Example 1. Bounds on the energy as S2–S3 changes: thiozone, in 6-31G

Thiozone (S₃, SMILES S=S=S, with its heavy atoms numbered from the left). Its nuclei are fixed at these points, in Å:
S1 0.443 −1.611 0
S2 −0.681 −0.043 0
S3 0.238 1.654 0
We keep 18 electrons in 24 localized RHF/6-31G orbitals, and freeze 30 core electrons. They are 9 filled, 3 empty valence and 12 outer. We vary S2–S3, and find the orbitals anew at each point.

At each point H is the Hamiltonian in those orbitals, defined by its integrals rounded to doubles, and E₀ is its lowest singlet energy, in this finite basis and not the continuum. Energies are in millihartree, measured from −1192.33222 hartree. Hartree–Fock means the solution that our iterations reach, which need not be the lowest. Bounds are proved, rounding errors included, and other numbers are only computed. The bounds are rounded outwards, and the windows between them come from the printed numbers. A solve can stop short of its optimum, usually by under 0.1 millihartree, so two solves of the same program can differ slightly.

A lower bound L comes from a semidefinite program that writes H − L as a sum of squares, plus terms that vanish at this electron number and spin. The P, Q and G conditions supply the squares O†O in which O is a sum of terms a_p a_q (P), of terms a†_p a†_q (Q), or of terms a†_p a_q and a constant (G). The T2′ condition supplies (C + u)†(C + u) + (C + v)(C + v)†, whose three-body parts cancel. Here C is a sum of cubic terms a†_p a_q a_r, and u and v are sums of single annihilators. The T1 condition supplies C†C + CC† with C a sum of terms a_p a_q a_r. For a singlet, T1 and T2′ each split by the spin of C, into a doublet and a quartet part. The quartet part of T2′ has no u or v, so it is plain T2. The dual program minimizes the energy over one- and two-electron density matrices that give the vanishing terms a zero mean and no allowed square a negative one. No real state need have these relaxed density matrices. A square's mean is a quadratic form in its coefficients, so each condition says that this form's matrix has no negative eigenvalue. To write it, we normal-order the terms with respect to Hartree–Fock, and count distinct products of spin-orbital operators as orthonormal.

In the tables of lower bounds, each row adds its own conditions to P, Q and G. T2′ there means its doublet part. Some rows restrict the index triples pqr of C, but not u and v. Occupied means filled in Hartree–Fock, and outer orbitals are the empty ones beyond the valence shells. Before the bound comes the lowest eigenvalue of the added matrix at the relaxed density matrices of P, Q and G (in the last row, of T1 and the T2 quartet at those of T2′), in thousandths. A negative eigenvalue is a violation, and any above −0.05 is shown as 0. The charge is the net charge of S3, from intrinsic atomic orbitals (built on a minimal ANO-RCC basis), with each outer orbital counted on its own atom.

Upper bounds come from selected-CI trial states of up to about a million determinants. For each state we try two or more choices of orbitals and starting point, suggested by a rough solve with the whole T2′ doublet, and keep the most promising. The number in brackets after each upper bound is the state's second-order perturbation correction, which estimates how far the bound is from the truth, unless the search has missed a lower state. Where a second-order correction has too many terms to sum, we estimate it from a random sample of them. After the rough solve, each solve starts near the trial state's density matrices or from an earlier solution, so a relaxed value that hardly affects the lower bound can stay too close to the trial state's.

To gauge the correlation, we look at some of the strongest pair excitations, which move both electrons of a filled orbital i to an empty one a. Each couples to Hartree–Fock by K = (ia|ia) and lies Δ above it, so mixing in that one alone changes the energy by Δ/2 − √(Δ²/4 + K²). We also test some standard approximations, for the same H, against the bounds, and round them towards the bounds. The Hartree–Fock and coupled-cluster equations have several solutions, and we give the ones that our iterations reach. Our Hartree–Fock solution need not be the lowest, and the approximations' errors depend on it. A leading U means that the method starts from unrestricted Hartree–Fock. Such a method mixes spins, so it may describe a lower state of another spin. We seek an unrestricted Hartree–Fock solution from ten random starts, go on with the most promising, and give it wherever it converges to more than 0.1 below the restricted one. We discard a search that doesn't converge, even if it has already gone far lower.

At 1.93 Å.
Hartree–Fock gives 0.0, and unrestricted −39.7 with ⟨S²⟩ = 0.89.
Pair excitations: πz(S2–S3) → πz*(S1–S2–S3) has K = 91 and Δ = 396, which give −19.9; σ(S2–S3) → σ*(S2–S3) has K = 102 and Δ = 1433, which give −7.2.
Approximations: MP2 −197.0, CCSD −203.3, CCSD(T) −214.6, UMP2 −170.8, UCCSD −204.6, UCCSD(T) −212.7.
The trial state has the natural occupations …, 1.95, 1.80, 0.23, 0.06, … and the charge −0.14, and gives E₀ ≤ −214.6 (−2.7).
conditions | T2′ triples | lowest eigenvalue | E₀ ≥ | window | relaxed charge
P, Q and G alone | 0 | – | −288.9 | 74.3 | −0.13
T1 | – | −12.4 | −266.8 | 52.2 | −0.13
T2 quartet | – | −12.2 | −266.8 | 52.2 | −0.13
T2′ with no outer index | 1728 | −22.5 | −277.1 | 62.5 | −0.13
T2′ in full | 13824 | −38.7 | −220.8 | 6.2 | −0.14
T2′, T1 and the T2 quartet | – | −0.6 | −220.7 | 6.1 | −0.14
Too high: MP2 by at least 17.6, CCSD by at least 11.3, UMP2 by at least 43.8, UCCSD by at least 10.0 and UCCSD(T) by at least 1.9. Between the bounds or within 0.1 of them: CCSD(T).

At 2.20 Å, where the nuclei that differ from the full geometry above are at S3 0.367 1.891 0.
Hartree–Fock gives −4.9, and unrestricted −62.6 with ⟨S²⟩ = 1.05.
Pair excitations: πz(S1–S2) → πz*(S1–S2–S3) has K = 102 and Δ = 376, which give −25.9; pz(S3) → πz*(S1–S2–S3) has K = 73 and Δ = 383, which give −13.4.
Approximations: MP2 −206.7, CCSD −221.9, CCSD(T) −238.0, UMP2 −193.5, UCCSD −226.7, UCCSD(T) −234.5.
The trial state has the natural occupations …, 1.91, 1.72, 0.32, 0.11, … and the charge −0.13, and gives E₀ ≤ −237.3 (−3.9).
conditions | T2′ triples | lowest eigenvalue | E₀ ≥ | window | relaxed charge
P, Q and G alone | 0 | – | −314.5 | 77.2 | −0.14
T1 | – | −18.7 | −294.0 | 56.7 | −0.13
T2 quartet | – | −19.2 | −293.6 | 56.3 | −0.13
T2′ with no outer index | 1728 | −34.2 | −302.6 | 65.3 | −0.13
T2′ in full | 13824 | −50.1 | −246.0 | 8.7 | −0.14
T2′, T1 and the T2 quartet | – | −1.4 | −245.8 | 8.5 | −0.14
Too high: MP2 by at least 30.6, CCSD by at least 15.4, UMP2 by at least 43.8, UCCSD by at least 10.6 and UCCSD(T) by at least 2.8. Between the bounds or within 0.1 of them: CCSD(T).

At 2.50 Å, where the nuclei that differ from the full geometry above are at S3 0.511 2.155 0.
Hartree–Fock gives 12.5, and unrestricted −44.7 with ⟨S²⟩ = 1.33.
Pair excitations: πz(S1–S2) → πz*(S1–S2) has K = 117 and Δ = 337, which give −36.6; σ(S1–S2) → σ*(S1–S2) has K = 108 and Δ = 1343, which give −8.6.
Approximations: MP2 −164.2, CCSD −208.2, CCSD(T) −240.3, UMP2 −169.8, UCCSD −220.2, UCCSD(T) −230.1.
The trial state has the natural occupations …, 1.82, 1.54, 0.49, 0.21, … and the charge −0.11, and gives E₀ ≤ −232.0 (−3.9).
conditions | T2′ triples | lowest eigenvalue | E₀ ≥ | window | relaxed charge
P, Q and G alone | 0 | – | −311.0 | 79.0 | −0.13
T1 | – | −20.3 | −291.8 | 59.8 | −0.12
T2 quartet | – | −22.5 | −291.1 | 59.1 | −0.12
T2′ with no outer index | 1728 | −45.3 | −299.3 | 67.3 | −0.13
T2′ in full | 13824 | −63.6 | −242.4 | 10.4 | −0.12
T2′, T1 and the T2 quartet | – | −2.3 | −241.8 | 9.8 | −0.12
Too high: MP2 by at least 67.8, CCSD by at least 23.8, UMP2 by at least 62.2, UCCSD by at least 11.8 and UCCSD(T) by at least 1.9. Between the bounds or within 0.1 of them: CCSD(T).

At 2.95 Å, where the nuclei that differ from the full geometry above are at S3 0.724 2.551 0.
Hartree–Fock gives 31.2. Our unrestricted search doesn't converge to a solution more than 0.1 lower here, so we discard it, however low it has gone.
Pair excitations: πz(S1–S2) → πz*(S1–S2) has K = 122 and Δ = 326, which give −40.6; s(S3) → p′(S3) has K = 99 and Δ = 1000, which give −9.7.
Approximations: MP2 −128.2, CCSD −146.4, CCSD(T) −156.9.
The trial state has the natural occupations …, 1.54, 1.22, 0.81, 0.49, … and the charge −0.06, and gives E₀ ≤ −224.1 (−2.0).
conditions | T2′ triples | lowest eigenvalue | E₀ ≥ | window | relaxed charge
P, Q and G alone | 0 | – | −297.7 | 73.6 | −0.12
T1 | – | −17.7 | −279.8 | 55.7 | −0.10
T2 quartet | – | −19.1 | −280.2 | 56.1 | −0.10
T2′ with no outer index | 1728 | −48.5 | −287.9 | 63.8 | −0.10
T2′ in full | 13824 | −71.2 | −232.7 | 8.6 | −0.08
T2′, T1 and the T2 quartet | – | −3.0 | −231.9 | 7.8 | −0.08
Too high: MP2 by at least 95.9, CCSD by at least 77.7 and CCSD(T) by at least 67.2.

At 3.45 Å, where the nuclei that differ from the full geometry above are at S3 0.963 2.991 0.
Hartree–Fock gives 41.3. Our unrestricted search doesn't converge to a solution more than 0.1 lower here, so we discard it, however low it has gone.
Pair excitations: πz(S1–S2) → πz*(S1–S2) has K = 122 and Δ = 324, which give −40.8; p(S3) → p′(S3) has K = 26 and Δ = 18, which give −18.5.
Approximations: MP2 −111.2, CCSD −136.2, CCSD(T) −142.4.
The trial state has the natural occupations …, 1.28, 1.03, 1.00, 0.75, … and the charge −0.02, and gives E₀ ≤ −220.0 (−1.4).
conditions | T2′ triples | lowest eigenvalue | E₀ ≥ | window | relaxed charge
P, Q and G alone | 0 | – | −286.5 | 66.5 | −0.10
T1 | – | −20.0 | −269.7 | 49.7 | −0.07
T2 quartet | – | −14.5 | −271.0 | 51.0 | −0.07
T2′ with no outer index | 1728 | −49.5 | −278.9 | 58.9 | −0.07
T2′ in full | 13824 | −70.3 | −227.3 | 7.3 | −0.03
T2′, T1 and the T2 quartet | – | −3.2 | −226.3 | 6.3 | −0.03
Too high: MP2 by at least 108.8, CCSD by at least 83.8 and CCSD(T) by at least 77.6.

At 4.15 Å, where the nuclei that differ from the full geometry above are at S3 1.297 3.606 0.
Hartree–Fock gives 46.1. Our unrestricted search doesn't converge to a solution more than 0.1 lower here, so we discard it, however low it has gone.
Pair excitations: πz(S1–S2) → πz*(S1–S2) has K = 122 and Δ = 324, which give −40.8; p(S3) → p′(S3) has K = 26 and Δ = 4, which give −24.1.
Approximations: MP2 −103.4. Our CCSD iterations don't converge.
The trial state has the natural occupations …, 1.11, 1.04, 0.99, 0.92, … and the charge 0.00, and gives E₀ ≤ −219.1 (−1.1).
conditions | T2′ triples | lowest eigenvalue | E₀ ≥ | window | relaxed charge
P, Q and G alone | 0 | – | −279.3 | 60.2 | −0.09
T1 | – | −17.1 | −263.3 | 44.2 | −0.05
T2 quartet | – | −9.6 | −264.9 | 45.8 | −0.06
T2′ with no outer index | 1728 | −38.4 | −273.1 | 54.0 | −0.06
T2′ in full | 13824 | −56.3 | −224.7 | 5.6 | −0.01
T2′, T1 and the T2 quartet | – | −2.5 | −223.8 | 4.7 | −0.01
Too high: MP2 by at least 115.7.

The best bounds put the energy relative to 1.93 Å in these intervals.
point | at least | at most
2.20 Å | −31.2 | −16.6
2.50 Å | −27.2 | −11.3
2.95 Å | −17.3 | −3.4
3.45 Å | −11.7 | 0.7
4.15 Å | −9.2 | 1.6
They prove that the lowest of these points is 2.20 Å or 2.50 Å, but don't decide which.

Example 2. Bounds on the energy as C1–S minus C1–H10 changes: [CH₃S···CH₃···H]⁻ with C1 1.85 Å from S and 3.25 Å from H10 (singlet), in STO-3G

The definitions and methods carry over from above, with every symbol now referring to this example.

The reacting complex [CH₃S···CH₃···H]⁻, with C1 1.85 Å from S and 3.25 Å from H10, in a straight line. Its nuclei are fixed at these points, in Å:
C1 0.072 1.346 0
H2 −0.714 2.087 0
H3 0.681 1.449 0.886
H4 0.681 1.449 −0.886
S −0.698 −0.336 0
C6 0.867 −1.268 0
H7 1.434 −1.031 0.895
H8 1.434 −1.031 −0.895
H9 0.597 −2.319 0
H10 1.424 4.302 0
We keep 22 electrons in 19 localized RHF/STO-3G orbitals, and freeze 14 core electrons. They are 11 filled and 8 empty valence. We vary C1–S minus C1–H10, and find the orbitals anew at each point.

Energies are in millihartree, measured from −471.64243 hartree.

Occupied means filled in Hartree–Fock.

Our Hartree–Fock solution need not be the lowest, and the approximations' errors depend on it.

At −1.40 Å.
Hartree–Fock gives 0.0.
Pair excitations: σ(C1–S) → σ*(C1–S) has K = 143 and Δ = 1319, which give −15.3; σ(C6–H9) → σ*(C6–H9) has K = 163 and Δ = 1770, which give −14.9.
Approximations: MP2 −131.2, CCSD −176.0, CCSD(T) −176.9.
The trial state has the natural occupations …, 1.96, 1.96, 0.04, 0.04, …, and gives E₀ ≤ −177.2 (−0.06).
conditions | T2′ triples | lowest eigenvalue | E₀ ≥ | window
P, Q and G alone | 0 | – | −228.9 | 51.7
T1 | – | −11.1 | −199.0 | 21.8
T2 quartet | – | −10.6 | −199.6 | 22.4
T2′ with p empty and q and r occupied, or the reverse | 1672 | −18.2 | −197.1 | 19.9
T2′ with at least two indices occupied | 4235 | −22.9 | −191.0 | 13.8
T2′ with p occupied | 3971 | −26.1 | −188.6 | 11.4
T2′ in full | 6859 | −30.4 | −178.3 | 1.1
T2′, T1 and the T2 quartet | – | 0 | −178.3 | 1.1
Too high: MP2 by at least 46.0, CCSD by at least 1.2 and CCSD(T) by at least 0.3.

At −0.36 Å, where the nuclei that differ from the full geometry above are at C1 0.097 1.401 0; H2 −0.738 2.087 0; H3 0.686 1.435 0.904; H4 0.686 1.435 −0.904; H10 1.041 3.466 0.
Hartree–Fock gives 2.6.
Pair excitations: σ(C6–H9) → σ*(C6–H9) has K = 163 and Δ = 1771, which give −14.9; σ(C6–H7) → σ*(C6–H7) has K = 162 and Δ = 1773, which give −14.7.
Approximations: MP2 −135.6, CCSD −179.2, CCSD(T) −181.4.
The trial state has the natural occupations …, 1.96, 1.96, 0.06, 0.04, …, and gives E₀ ≤ −181.6 (−0.11).
conditions | T2′ triples | lowest eigenvalue | E₀ ≥ | window
P, Q and G alone | 0 | – | −237.0 | 55.4
T1 | – | −11.7 | −206.2 | 24.6
T2 quartet | – | −10.7 | −206.8 | 25.2
T2′ with p empty and q and r occupied, or the reverse | 1672 | −18.6 | −206.2 | 24.6
T2′ with at least two indices occupied | 4235 | −26.0 | −198.3 | 16.7
T2′ with p occupied | 3971 | −27.0 | −195.0 | 13.4
T2′ in full | 6859 | −33.8 | −183.1 | 1.5
T2′, T1 and the T2 quartet | – | 0 | −183.1 | 1.5
Too high: MP2 by at least 46.0, CCSD by at least 2.4 and CCSD(T) by at least 0.2.

At 0.28 Å, where the nuclei that differ from the full geometry above are at C1 0.151 1.519 0; H2 −0.761 2.097 0; H3 0.698 1.43 0.927; H4 0.698 1.43 −0.927; H10 0.883 3.12 0.
Hartree–Fock gives −7.7, and unrestricted −8.6 with ⟨S²⟩ = 0.17.
Pair excitations: σ(C1–H10) → σ*(S–C1–H10) has K = 129 and Δ = 907, which give −18.0; σ(C6–H9) → σ*(C6–H9) has K = 162 and Δ = 1774, which give −14.7.
Approximations: MP2 −157.1, CCSD −203.7, CCSD(T) −207.1, UMP2 −149.8, UCCSD −203.7, UCCSD(T) −206.5.
The trial state has the natural occupations …, 1.96, 1.91, 0.11, 0.04, …, and gives E₀ ≤ −207.4 (−0.12).
conditions | T2′ triples | lowest eigenvalue | E₀ ≥ | window
P, Q and G alone | 0 | – | −264.4 | 57.0
T1 | – | −13.1 | −232.0 | 24.6
T2 quartet | – | −10.5 | −233.7 | 26.3
T2′ with p empty and q and r occupied, or the reverse | 1672 | −17.7 | −236.1 | 28.7
T2′ with at least two indices occupied | 4235 | −25.7 | −225.4 | 18.0
T2′ with p occupied | 3971 | −26.0 | −222.8 | 15.4
T2′ in full | 6859 | −34.8 | −209.0 | 1.6
T2′, T1 and the T2 quartet | – | 0 | −209.0 | 1.6
Too high: MP2 by at least 50.3, CCSD by at least 3.7, CCSD(T) by at least 0.3, UMP2 by at least 57.6, UCCSD by at least 3.7 and UCCSD(T) by at least 0.9.

At 0.74 Å, where the nuclei that differ from the full geometry above are at C1 0.226 1.683 0; H2 −0.756 2.132 0; H3 0.717 1.458 0.935; H4 0.717 1.458 −0.935; H10 0.842 3.029 0.
Hartree–Fock gives −52.4.
Pair excitations: σ(C1–H10) → σ*(S–C1–H10) has K = 163 and Δ = 1032, which give −25.1; σ(C6–H9) → σ*(C6–H9) has K = 162 and Δ = 1778, which give −14.6.
Approximations: MP2 −194.9, CCSD −243.7, CCSD(T) −245.8.
The trial state has the natural occupations …, 1.96, 1.93, 0.08, 0.04, …, and gives E₀ ≤ −246.2 (−0.08).
conditions | T2′ triples | lowest eigenvalue | E₀ ≥ | window
P, Q and G alone | 0 | – | −300.3 | 54.1
T1 | – | −11.8 | −268.3 | 22.1
T2 quartet | – | −10.3 | −270.7 | 24.5
T2′ with p empty and q and r occupied, or the reverse | 1672 | −15.8 | −272.4 | 26.2
T2′ with at least two indices occupied | 4235 | −24.0 | −261.9 | 15.7
T2′ with p occupied | 3971 | −23.8 | −260.6 | 14.4
T2′ in full | 6859 | −32.2 | −247.6 | 1.4
T2′, T1 and the T2 quartet | – | −0.1 | −247.6 | 1.4
Too high: MP2 by at least 51.3, CCSD by at least 2.5 and CCSD(T) by at least 0.4.

At 1.20 Å, where the nuclei that differ from the full geometry above are at C1 0.342 1.938 0; H2 −0.692 2.249 0; H3 0.767 1.582 0.927; H4 0.767 1.582 −0.927; H10 0.882 3.12 0.
Hartree–Fock gives −114.4.
Pair excitations: σ(C1–H10) → σ*(C1–H10) has K = 171 and Δ = 1276, which give −22.5; σ(C1–H3) → σ*(C1–H3) has K = 163 and Δ = 1777, which give −14.8.
Approximations: MP2 −244.7, CCSD −292.4, CCSD(T) −293.4.
The trial state has the natural occupations …, 1.97, 1.95, 0.05, 0.04, …, and gives E₀ ≤ −293.6 (−0.05).
conditions | T2′ triples | lowest eigenvalue | E₀ ≥ | window
P, Q and G alone | 0 | – | −342.3 | 48.7
T1 | – | −11.1 | −311.3 | 17.7
T2 quartet | – | −10.1 | −314.0 | 20.4
T2′ with p empty and q and r occupied, or the reverse | 1672 | −14.0 | −313.3 | 19.7
T2′ with at least two indices occupied | 4235 | −20.3 | −305.0 | 11.4
T2′ with p occupied | 3971 | −21.4 | −304.7 | 11.1
T2′ in full | 6859 | −27.1 | −294.7 | 1.1
T2′, T1 and the T2 quartet | – | −0.1 | −294.7 | 1.1
Too high: MP2 by at least 48.9, CCSD by at least 1.2 and CCSD(T) by at least 0.2.

At 1.84 Å, where the nuclei that differ from the full geometry above are at C1 0.554 2.401 0; H2 −0.51 2.585 0; H3 0.914 1.933 0.904; H4 0.914 1.933 −0.904; H10 1.041 3.465 0.
Hartree–Fock gives −167.9.
Pair excitations: σ(C1–H10) → σ*(C1–H10) has K = 168 and Δ = 1543, which give −18.1; σ(C1–H2) → σ*(C1–H2) has K = 163 and Δ = 1772, which give −14.9.
Approximations: MP2 −290.6, CCSD −336.0, CCSD(T) −336.6.
The trial state has the natural occupations …, 1.97, 1.97, 0.04, 0.03, …, and gives E₀ ≤ −336.8 (−0.02).
conditions | T2′ triples | lowest eigenvalue | E₀ ≥ | window
P, Q and G alone | 0 | – | −381.1 | 44.3
T1 | – | −10.7 | −350.7 | 13.9
T2 quartet | – | −10.3 | −353.8 | 17.0
T2′ with p empty and q and r occupied, or the reverse | 1672 | −13.4 | −352.0 | 15.2
T2′ with at least two indices occupied | 4235 | −21.0 | −345.8 | 9.0
T2′ with p occupied | 3971 | −21.2 | −345.4 | 8.6
T2′ in full | 6859 | −28.6 | −337.5 | 0.7
T2′, T1 and the T2 quartet | – | 0 | −337.5 | 0.7
Too high: MP2 by at least 46.2, CCSD by at least 0.8 and CCSD(T) by at least 0.2.

At 2.88 Å, where the nuclei that differ from the full geometry above are at C1 0.962 3.292 0; H2 −0.113 3.402 0; H3 1.283 2.764 0.886; H4 1.283 2.764 −0.886.
Hartree–Fock gives −182.2.
Pair excitations: σ(C1–H10) → σ*(C1–H10) has K = 165 and Δ = 1692, which give −15.9; σ(C1–H2) → σ*(C1–H2) has K = 163 and Δ = 1769, which give −14.9.
Approximations: MP2 −302.4, CCSD −346.8, CCSD(T) −347.4.
The trial state has the natural occupations …, 1.97, 1.97, 0.04, 0.02, …, and gives E₀ ≤ −347.6 (−0.01).
conditions | T2′ triples | lowest eigenvalue | E₀ ≥ | window
P, Q and G alone | 0 | – | −390.6 | 43.0
T1 | – | −10.3 | −360.4 | 12.8
T2 quartet | – | −10.1 | −363.7 | 16.1
T2′ with p empty and q and r occupied, or the reverse | 1672 | −12.2 | −361.9 | 14.3
T2′ with at least two indices occupied | 4235 | −20.9 | −356.1 | 8.5
T2′ with p occupied | 3971 | −19.7 | −355.6 | 8.0
T2′ in full | 6859 | −28.7 | −348.2 | 0.6
T2′, T1 and the T2 quartet | – | 0 | −348.2 | 0.6
Too high: MP2 by at least 45.2, CCSD by at least 0.8 and CCSD(T) by at least 0.2.

The best bounds put the energy relative to −1.40 Å in these intervals.
point | at least | at most
−0.36 Å | −5.9 | −3.3
0.28 Å | −31.8 | −29.1
0.74 Å | −70.4 | −67.9
1.20 Å | −117.5 | −115.3
1.84 Å | −160.3 | −158.5
2.88 Å | −171.0 | −169.3
They prove that 2.88 Å is the lowest of these points.